Effective mass along ∇z from the ground state's density, in a base-centred monoclinic lattice with space group C2/c

In the infinite continuum, H = −∇² + (∇²√ρ)/√ρ has ground state √ρ, where

ρ = 1 + 0.6 C₁ + 0.6 C₂
C₁ = cos x cos y
C₂ = sin(x + z) sin y

The coordinates are the phases of the reciprocal basis vectors, in which ∇² = ∂x² + 0.5∂x∂z + 1.25∂y² + 1.5∂z². For small k along ∇z the lowest band is φ|k|². Bound φ = m/m*, which is also a mean-field condensate's superfluid fraction at this density.

Bounds are rounded outwards (lower ones down, upper ones up). Percentages come from the printed numbers.

For periodic u, the state √ρ exp(iκ(z + u)) has energy κ²J, where J = ⟨ρ|∇(z + u)|²⟩ is a mean over the cell. The best u is exact to order κ², so φ = min J/1.5. Subdividing the cell proves 0.15 ≤ ρ ≤ 1.85, so φ ≥ 0.15. By Cauchy–Schwarz, any conserved current also gives a lower bound. A uniform one gives φ ≥ 1/⟨1/ρ⟩ ≥ 0.77. At fixed z, ρ averages to 1, so no u(z) improves on φ ≤ 1.

Any u has a residual r = ∇·ρ∇(z + u), and correcting it would lower J by exactly ⟨r (−∇·ρ∇)⁻¹ r⟩. Replacing ρ there by its extremes puts the minimum between J − R/0.15 and J − R/1.85, where R = ⟨r (−∇²)⁻¹ r⟩. These eight waves are needed, with −∇²f = tf:

wave | t | mean square
f₁ = sin x cos y | 2.25 | 1/4
f₂ = cos(x + z) sin y | 4.25 | 1/4
f₃ = sin 2x | 4 | 1/2
f₄ = sin 2y cos z | 6.5 | 1/4
f₅ = sin 2x cos 2y | 9 | 1/4
f₆ = cos(2x + z) sin 2y | 11.5 | 1/4
f₇ = sin(2x + 2z) | 12 | 1/2
f₈ = sin(2x + 2z) cos 2y | 17 | 1/4

∇z·∇C₁ = −0.25 f₁ and ∇z·∇C₂ = 1.75 f₂. So u = 0 has r = −0.15 f₁ + 1.05 f₂ and R = 0.15²×(1/4)/2.25 + 1.05²×(1/4)/4.25 ≈ 0.06735, giving 0.700 ≤ φ ≤ 0.976, which gains nothing from below. Next vary u in f₁ and f₂.

−∇·(C₁∇f₁) = (1/2) f₃ + (9/8) f₅
−∇·(C₂∇f₁) = (9/16) f₄ − (19/16) f₆
−∇·(C₁∇f₂) = (17/16) f₄ + (27/16) f₆
−∇·(C₂∇f₂) = (3/2) f₇ − (17/8) f₈

With coefficients c₁ and c₂, J = 1.5 + 0.075 c₁ − 0.525 c₂ + 0.5625 c₁² + 1.0625 c₂². Near its minimum, u = −0.07 f₁ + 0.25 f₂ has J ≈ 1.4327 and
r = 0.0075 f₁ − 0.0125 f₂ + 0.021 f₃ − 0.13575 f₄ + 0.04725 f₅ − 0.303 f₆ − 0.225 f₇ + 0.31875 f₈.
Then R ≈ 0.00644 (its largest parts being 33% from f₇, 31% from f₆ and 23% from f₈), so 0.926 ≤ φ ≤ 0.953. The best u has the symmetry of ∇z·∇ρ, and all such waves up to a cutoff give:

symmetrized waves in u | J/1.5 ≤ | φ ≥ | φ ≤ | width/(1 − φ) | time
4 with t ≤ 4.25 | 0.956 | 0.927 | 0.953 | 52% | 5 ms
9 with t ≤ 9 | 0.955 | 0.929 | 0.953 | 48% | 0.5 ms
21 with t ≤ 13.25 | 0.9515 | 0.9416 | 0.9507 | 18% | 0.6 ms
48 with t ≤ 24.5 | 0.9502 | 0.9475 | 0.9500 | 5.0% | 0.8 ms
106 with t ≤ 41 | 0.94968 | 0.94932 | 0.94965 | 0.65% | 1 ms
234 with t ≤ 70.25 | 0.949605 | 0.949559 | 0.949601 | 0.083% | 7 ms
516 with t ≤ 119.25 | 0.9495945 | 0.9495912 | 0.9495942 | 0.0060% | 30 ms

So 1.0530814 ≤ m*/m ≤ 1.0530848. Second order in ρ − 1 gives 1 − 0.06735/1.5, which is provably too high, by about 11% of 1 − φ. Along ∇x, φ lies in [0.9184, 0.9185], so that direction is heavier. Along ∇y, φ lies in [0.9137, 0.9138], so that direction is heavier.

Changing the modulation gives:

ρ | second order | certified φ
1 + 0.3 C₁ + 0.3 C₂ | 0.9888 | [0.9884, 0.9885]
1 + 0.6 C₂ | 0.9568 | [0.9540, 0.9541]
1 + 0.6 C₁ | 0.9983 | [0.9982, 0.9983]